A Schur complement for the spin-1 XXZ model on a bow tie

The bonds ⟨ij⟩ are 1–2, 1–3, 2–3, 3–4, 3–5, 4–5. H = Σ J [Δ SᵢᶻSⱼᶻ − SᵢˣSⱼˣ − SᵢʸSⱼʸ], in the sector whose total Sᶻ is N below its maximum. Enclose the lowest eigenvalue E₀ for
  (a) N = 5; J = 2; Δ = 1
  (b) N = 5; J = 2; Δ = −1/2
  (c) N = 5; J = 2; Δ = 2

Bounds, including intermediate ones, are rounded outwards (lower ones down, upper ones up). Percentages come from the rounded numbers as printed.

(a) Label each site by its number m of steps down from Sᶻ = 1, and write each coefficient as ψ times the root of the product of the binomial coefficients C(2, m). No off-diagonal element is positive, so by Perron–Frobenius some ground state is nonnegative and has every symmetry. Up to the site permutations (1 4 2 5) and (1 2), and flipping all spins, the amplitudes (with their weights) are ψ₁ on 22100 (4), ψ₂ on 22010 (16), ψ₃ on 21110 (64), ψ₄ on 21020 (32), ψ₅ on 21011 (64), ψ₆ on 20120 (8), ψ₇ on 20111 (32), ψ₈ on 11111 (32). The weight w counts the configurations that share an amplitude, times that product. H is symmetric for the squared norm Σ wψ², and ⟨H⟩ = Σ wψ(Hψ)/Σ wψ². On the amplitudes, H acts as
  (Hψ)₁ = 4ψ₁ − 8ψ₂
  (Hψ)₂ = −2ψ₁ − 2ψ₂ − 8ψ₃
  (Hψ)₃ = −2ψ₂ − 4ψ₃ − 2ψ₄ − 4ψ₅
  (Hψ)₄ = −4ψ₃ − 6ψ₄ − 4ψ₅ − 2ψ₆ − 4ψ₇
  (Hψ)₅ = −4ψ₃ − 2ψ₄ − 4ψ₅ − 2ψ₇ − 4ψ₈
  (Hψ)₆ = −8ψ₄ − 4ψ₆ − 8ψ₇
  (Hψ)₇ = −4ψ₄ − 4ψ₅ − 2ψ₆ − 2ψ₇ − 4ψ₈
  (Hψ)₈ = −8ψ₅ − 4ψ₇

Single out ψ₄, which has the lowest diagonal entry. Call its index a, and write Hₐₖ for the coefficient of ψₖ in (Hψ)ₐ. The block Q of the other amplitudes has no positive off-diagonal element. So for any positive vector u, it exceeds the diagonal matrix of the ratios dₖ = (Qu)ₖ/uₖ by a sum of squares. Eliminating those amplitudes then proves H ≥ E, if E is below every dₖ and Σₖ HₐₖHₖₐ/(dₖ − E) ≤ Hₐₐ − E. With u = (1, …, 1) the ratios are −4, −12, −10, −14, −12, −12, −12, and E = −16.81 passes:
  8/(−10 + 16.81) + 8/(−14 + 16.81) + 16/(−12 + 16.81) + 16/(−12 + 16.81) ≤ 10.6746 ≤ −6 + 16.81 = 10.81.

With u = (4, 9, 13, 19, 37, 24, 16) the ratios are −14, −130/9, −146/13, −240/19, −340/37, −131/12, −31/2, and E = −15.86 passes:
  8/(−146/13 + 15.86) + 8/(−240/19 + 15.86) + 16/(−340/37 + 15.86) + 16/(−131/12 + 15.86) ≤ 9.8414 ≤ −6 + 15.86 = 9.86.

For an upper bound, ψ = (1, 3, 4, 10, 6, 12, 8, 5) has Hψ = (−20, −40, −66, −156, −96, −192, −124, −80) and ⟨H⟩ = (−80 − 1920 − 16896 − 49920 − 36864 − 18432 − 31744 − 12800)/(4 + 144 + 1024 + 3200 + 2304 + 1152 + 2048 + 800) ≤ −15.7976. Second-order perturbation theory, Hₐₐ − Σₖ HₐₖHₖₐ/(Hₖₖ − Hₐₐ), gives −6 − 4 − 4 − 8 − 4 = −26, provably too low.

Hence −15.86 ≤ E₀ ≤ −15.7976, a gap of 0.53% of the trial energy's depth below the best unsymmetrized configuration (at −4). Numerically (uncertified) E₀ ≈ −15.8088, so the lower bound has 82% of the slack.

(b) Now
  (Hψ)₁ = −2ψ₁ − 8ψ₂
  (Hψ)₂ = −2ψ₁ − 2ψ₂ − 8ψ₃
  (Hψ)₃ = −2ψ₂ − 4ψ₃ − 2ψ₄ − 4ψ₅
  (Hψ)₄ = −4ψ₃ − 4ψ₅ − 2ψ₆ − 4ψ₇
  (Hψ)₅ = −4ψ₃ − 2ψ₄ − ψ₅ − 2ψ₇ − 4ψ₈
  (Hψ)₆ = −8ψ₄ + 2ψ₆ − 8ψ₇
  (Hψ)₇ = −4ψ₄ − 4ψ₅ − 2ψ₆ + ψ₇ − 4ψ₈
  (Hψ)₈ = −8ψ₅ − 4ψ₇

Single out ψ₃. With u = (5, 6, 9, 8, 10, 9, 8) the ratios are −58/5, −11/3, −88/9, −19/2, −62/5, −37/3, −25/2, and E = −12.93 passes:
  16/(−11/3 + 12.93) + 8/(−88/9 + 12.93) + 16/(−19/2 + 12.93) ≤ 8.9299 ≤ −4 + 12.93 = 8.93.

For an upper bound, ψ = (5, 6, 7, 9, 8, 10, 9, 8) has Hψ = (−58, −78, −90, −116, −104, −124, −111, −100) and ⟨H⟩ = (−1160 − 7488 − 40320 − 33408 − 53248 − 9920 − 31968 − 25600)/(100 + 576 + 3136 + 2592 + 4096 + 800 + 2592 + 2048) ≤ −12.7422. Second-order perturbation theory gives −4 − 8 − 2 − 16/3 ≈ −19.333, provably too low.

Hence −12.93 ≤ E₀ ≤ −12.7422, a gap of 1.7% of the trial energy's depth below the best unsymmetrized configuration (at −2). Numerically E₀ ≈ −12.7488, so the lower bound has 96% of the slack.

(c) Now
  (Hψ)₁ = 8ψ₁ − 8ψ₂
  (Hψ)₂ = −2ψ₁ − 2ψ₂ − 8ψ₃
  (Hψ)₃ = −2ψ₂ − 4ψ₃ − 2ψ₄ − 4ψ₅
  (Hψ)₄ = −4ψ₃ − 10ψ₄ − 4ψ₅ − 2ψ₆ − 4ψ₇
  (Hψ)₅ = −4ψ₃ − 2ψ₄ − 6ψ₅ − 2ψ₇ − 4ψ₈
  (Hψ)₆ = −8ψ₄ − 8ψ₆ − 8ψ₇
  (Hψ)₇ = −4ψ₄ − 4ψ₅ − 2ψ₆ − 4ψ₇ − 4ψ₈
  (Hψ)₈ = −8ψ₅ − 4ψ₇

Single out ψ₄. With u = (1, …, 1) the ratios are 0, −12, −10, −16, −16, −14, −12, and E = −19.84 passes:
  8/(−10 + 19.84) + 8/(−16 + 19.84) + 16/(−16 + 19.84) + 16/(−14 + 19.84) ≤ 9.8028 ≤ −10 + 19.84 = 9.84.

For an upper bound, ψ = (1, 2, 4, 14, 7, 18, 10, 5) has Hψ = (−8, −38, −76, −260, −126, −336, −180, −96) and ⟨H⟩ = (−32 − 1216 − 19456 − 116480 − 56448 − 48384 − 57600 − 15360)/(4 + 64 + 1024 + 6272 + 3136 + 2592 + 3200 + 800) ≤ −18.4282. Second-order perturbation theory gives −10 − 4/3 − 2 − 8 − 8/3 = −24, provably too low.

Hence −19.84 ≤ E₀ ≤ −18.4282, a gap of 14% of the trial energy's depth below the best unsymmetrized configuration (at −8). Numerically E₀ ≈ −18.4363, so the lower bound has over 99% of the slack.